Li²⁺ in a spherical cavity with a harmonic potential: hypervirial bounds

In atomic units, H = −½∇² − 3/r + 0.005r² acts in the 3D continuum region r < 5, with ψ = 0 at r = 5. Use moments of the density to locate E, the second level with ℓ = 2, and its force on the wall at r = R = 5, meaning −∂E/∂R at fixed potential. Levels are counted within that sector.

Bounds, including intermediate ones, are rounded outwards (lower ones down, upper ones up). Gaps come from the printed numbers.

With r = 5x and e = 50E, u = r × (radial function) obeys −u″ + Qu = eu, where Q = 6/x² − 30/x + (25/4)x². Let ∫u² dx = 1 and w = u′(1)². For g(0) = 0, the commutator with g∂ + ∂g gives ⟨Dg⟩ = g(1)w, where Dg = ½g‴ + 2(e − Q)g′ − Q′g. So
  g = x: w = 2e + 30⟨1/x⟩ − 25⟨x²⟩
  g = x²: w = 4e⟨x⟩ − 12⟨1/x⟩ + 90 − (75/2)⟨x³⟩
  g = x³: w = 6e⟨x²⟩ − 21 + 150⟨x⟩ − 50⟨x⁴⟩
  g = x⁴: w = 8e⟨x³⟩ − 24⟨x⟩ + 210⟨x²⟩ − (125/2)⟨x⁵⟩
  g = x⁵: w = 10e⟨x⁴⟩ − 18⟨x²⟩ + 270⟨x³⟩ − 75⟨x⁶⟩
  g = x⁶: w = 12e⟨x⁵⟩ + 330⟨x⁴⟩ − (175/2)⟨x⁷⟩
  g = x⁷: w = 14e⟨x⁶⟩ + 33⟨x⁴⟩ + 390⟨x⁵⟩ − 100⟨x⁸⟩
  g = x⁸: w = 16e⟨x⁷⟩ + 84⟨x⁵⟩ + 450⟨x⁶⟩ − (225/2)⟨x⁹⟩
If Dg > 0 inside and g(1) ≤ 0, the two sides have opposite signs, so no level has that e. Dg is linear in e, so checking two energies excludes all between. The windows below are placed knowing the levels, from local-energy bounds.

g = x + 2x² − 100x³ + 413x⁴ − 539x⁵ − 86x⁶ + 796x⁷ − 666x⁸ + 179x⁹ has g(1) = 0 and
  x·Dg = e(2x + 8x² − 600x³ + 3304x⁴ − 5390x⁵ − 1032x⁶ + 11144x⁷ − 10656x⁸ + 3222x⁹) + 6 + 2280x − 24912x² + 96407x³ − 145605x⁴ + 2888x⁵ + (457367/2)x⁶ − 231351x⁷ + 98815x⁸ − 79600x⁹ + 74925x¹⁰ − 22375x¹¹.
At e = −7 that is 6 + 2266x − 24968x² + 100607x³ − 168733x⁴ + 40618x⁵ + (471815/2)x⁶ − 309359x⁷ + 173407x⁸ − 102154x⁹ + 74925x¹⁰ − 22375x¹¹, which stays above 0.14 on 0 < x < 1, coming closest near x = 0.61.
At e = −4 that is 6 + 2272x − 24944x² + 98807x³ − 158821x⁴ + 24448x⁵ + (465623/2)x⁶ − 275927x⁷ + 141439x⁸ − 92488x⁹ + 74925x¹⁰ − 22375x¹¹, which stays above 0.59 on 0 < x < 1, coming closest near x = 0.29.
This excludes −7 ≤ e ≤ −4.

g = x − 18x² + 227x³ − 1441x⁴ + 4625x⁵ − 8055x⁶ + 7773x⁷ − 3921x⁸ + 809x⁹ has g(1) = 0 and
  x·Dg = e(2x − 72x² + 1362x³ − 11528x⁴ + 46250x⁵ − 96660x⁶ + 108822x⁷ − 62736x⁸ + 14562x⁹) + 246 − 6387x + 68634x² − 385885x³ + 1249425x⁴ − 2412991x⁵ + (5584337/2)x⁶ − 1985121x⁷ + (2234805/2)x⁸ − 777300x⁹ + (882225/2)x¹⁰ − 101125x¹¹.
At e = 3 that is 246 − 6381x + 68418x² − 381799x³ + 1214841x⁴ − 2274241x⁵ + (5004377/2)x⁶ − 1658655x⁷ + (1858389/2)x⁸ − 733614x⁹ + (882225/2)x¹⁰ − 101125x¹¹, which stays above 0.64 on 0 < x < 1, coming closest near x = 0.64.
At e = 9 that is 246 − 6369x + 67986x² − 373627x³ + 1145673x⁴ − 1996741x⁵ + (3844457/2)x⁶ − 1005723x⁷ + (1105557/2)x⁸ − 646242x⁹ + (882225/2)x¹⁰ − 101125x¹¹, which stays above 1 on 0 < x < 1, coming closest near x = 0.32.
This excludes 3 ≤ e ≤ 9.

Local-energy bounds show that the second level is the only one between e = 9 and 51, with the next Δ ≈ 61.3 higher. For each degree of g, linear programs extend chains of excluded windows inwards from those two values until the steps become small, each aimed part of the way to the known level and checked exactly. On what is left, any g with g(1) = 1 puts w between the extremes of Dg.
degree | new windows | e ≥ | e ≤ | gap/Δ | w ≥ | w ≤ | seconds
4 | 0 | 9 | 51 | 0.69 | – | – | 0.05
6 | 0 | 9 | 51 | 0.69 | – | – | 0.07
8 | 0 | 9 | 51 | 0.69 | – | – | 0.09
10 | 3 | 15 | 51 | 0.59 | – | – | 0.2
12 | 15 | 19.0 | 22.0 | 0.049 | 95.9 | 102.2 | 0.7
14 | 13 | 20.51 | 20.72 | 0.0034 | 99.12 | 99.55 | 0.8
16 | 22 | 20.596 | 20.622 | 4.2e-4 | 99.297 | 99.352 | 1
The best of these give 0.41192 ≤ E ≤ 0.41244, and the force w/(2R³) = w/250 lies between 0.39718 and 0.39741.

The eigenfunction has e ≈ 20.61, ⟨1/x⟩ ≈ 2.248, ⟨x⟩ ≈ 0.5636 and ⟨x²⟩ ≈ 0.3731 (uncertified), so the first relation reads w ≈ 41.22 + 67.44 − 9.33 ≈ 99.3.